Bounds on the magnetization curve of the spin-1/2 Heisenberg antiferromagnet on the Kekulé honeycomb lattice, J = (1, 1/4)

Spins 1/2 sit on the infinite Kekulé honeycomb lattice. Its 2D cell has six sites (A1 to A6), and A6(0,−1) is A6 shifted by (0,−1) cells. Each cell's nine bonds form two symmetry classes:
class 1, J₁ = 1: A1–A2, A1–A4, A2–A3, A3–A6, A4–A5, A5–A6 (making hexagons)
class 2, J₂ = 1/4: A1–A6(0,−1), A2–A5(1,−1), A3–A4(1,0) (making dimers)
H = Σ J Sᵢ·Sⱼ − h Σ Sᶻᵢ counts each bond once, with ħ = 1. Bound the ground-state energy per site e at every h ≥ 0, and the field h* at which all spins become polarized.

Decimal bounds and ranges are rounded outwards (lower ends down, upper ends up). Gaps and the trial energy's size come from the rounded bounds.

Let c₁, c₂ be the mean of ⟨S·S⟩ over each class, and m that of ⟨Sᶻ⟩. Then e = c₁ + (1/8)c₂ − hm. A piece with total spin T has Tᶻ ≤ T, so any rising line under its levels, plotted against T, is an operator inequality in Tᶻ. Averaged over the piece's symmetry copies, it holds for these means in any state. S₁, S₂, … are a piece's spins as listed, and a sum of spins shares its letter with its quantum number.

The bond A1–A2 has levels −3/4, 1/4 at T = 0, 1, so c₁ ≥ max[−3/4, 2m − 3/4].
The bond A1–A6(0,−1) likewise gives c₂ ≥ max[−3/4, 2m − 3/4].
(a) On the two-arm star {A1, A2, A4}, K = S₂+S₃ and T = S₁+K give S₁·K = (1/2)T(T+1) − (1/2)K(K+1) − 3/8. Its lowest level for each T is −1, 1/2 at T = 1/2, 3/2, and Tᶻ averages to 3m. So
  2c₁ ≥ max[−1, (9/2)m − 7/4].
(b) On the three-arm star {A1, A2, A4, A6(0,−1)}, K = S₂+S₃+S₄ and T = S₁+K give S₁·K = (1/2)T(T+1) − (1/2)K(K+1) − 3/8. Its lowest level for each T is −3/4, −5/4, 3/4 at T = 0, 1, 2, and Tᶻ averages to 4m. So
  2c₁ + c₂ ≥ max[−5/4, 8m − 13/4].

Minimizing e under these, with c₁ ≤ 1/4, c₂ ≤ 1/4 and |m| ≤ 1/2, gives a broken line:
h | optimal c₁, c₂ | optimal m | e ≥
0 to 3/2 | −1/2, −1/4 | 1/8 | −17/32 − (1/8)h
3/2 to 9/4 | −5/12, −5/12 | 1/6 | −15/32 − (1/6)h
above 9/4 | 1/4, 1/4 | 1/2 | 9/32 − (1/2)h
As e is concave in h, and its slope is at least −1/2, only the corners need proof, each by a positive combination of the inequalities:
  h = 0: e = (3/4)c₁ + (1/8)(2c₁ + c₂) ≥ −3/8 − 5/32 = −17/32
  h = 3/2: e = (3/4)(c₁ − 2m) + (1/8)(2c₁ + c₂) ≥ −9/16 − 5/32 = −23/32
  h = 9/4: e = (c₁ − 2m) + (1/8)(c₂ − 2m) ≥ −3/4 − 3/32 = −27/32

Trial states give upper bounds. In the cone state the spins have azimuth 0° at A1, 180° at A2, 0° at A3, 180° at A4, 0° at A5, 180° at A6 in every cell, and one polar angle θ. So e ≤ −(9/32) sin²θ + (9/32) cos²θ − (1/2)h cos θ, which is least at cos θ = (4/9)h, up to 1.
State 1 has A1, A3 and A5 down and the rest up: c₁ = −1/4, c₂ = −1/4 and m = 0, so e ≤ −9/32.
State 2 has all spins up: c₁ = 1/4, c₂ = 1/4 and m = 1/2, so e ≤ 9/32 − (1/2)h.

The pieces are added one at a time below. Gaps are relative to 0.281, the size of the trial energy at h = 0. The last column is what the inequalities allow once e is at most the trial energy, before that is rounded.
h | e ≥ from bonds | with (a) | with (b) | e ≤ | gap | m over its saturated value
0 | −0.844 | −0.594 | −0.532 | −0.281 (state 1) | 89% | ≤ 0.50
0.5 | −0.844 | −0.625 | −0.594 | −0.309 (cone) | 101% | ≤ 0.62
1 | −0.844 | −0.688 | −0.657 | −0.392 (cone) | 94% | ≤ 0.73
1.5 | −0.844 | −0.750 | −0.719 | −0.531 (cone) | 67% | ≤ 0.84
2 | −0.844 | −0.813 | −0.803 | −0.725 (cone) | 28% | 0.19 to 0.95

Above h = 9/4 the lower bound equals the polarized state's energy, so h* ≤ 9/4 = 2.25. The cone is lower than that state up to h = 9/4. So h* = 9/4 exactly.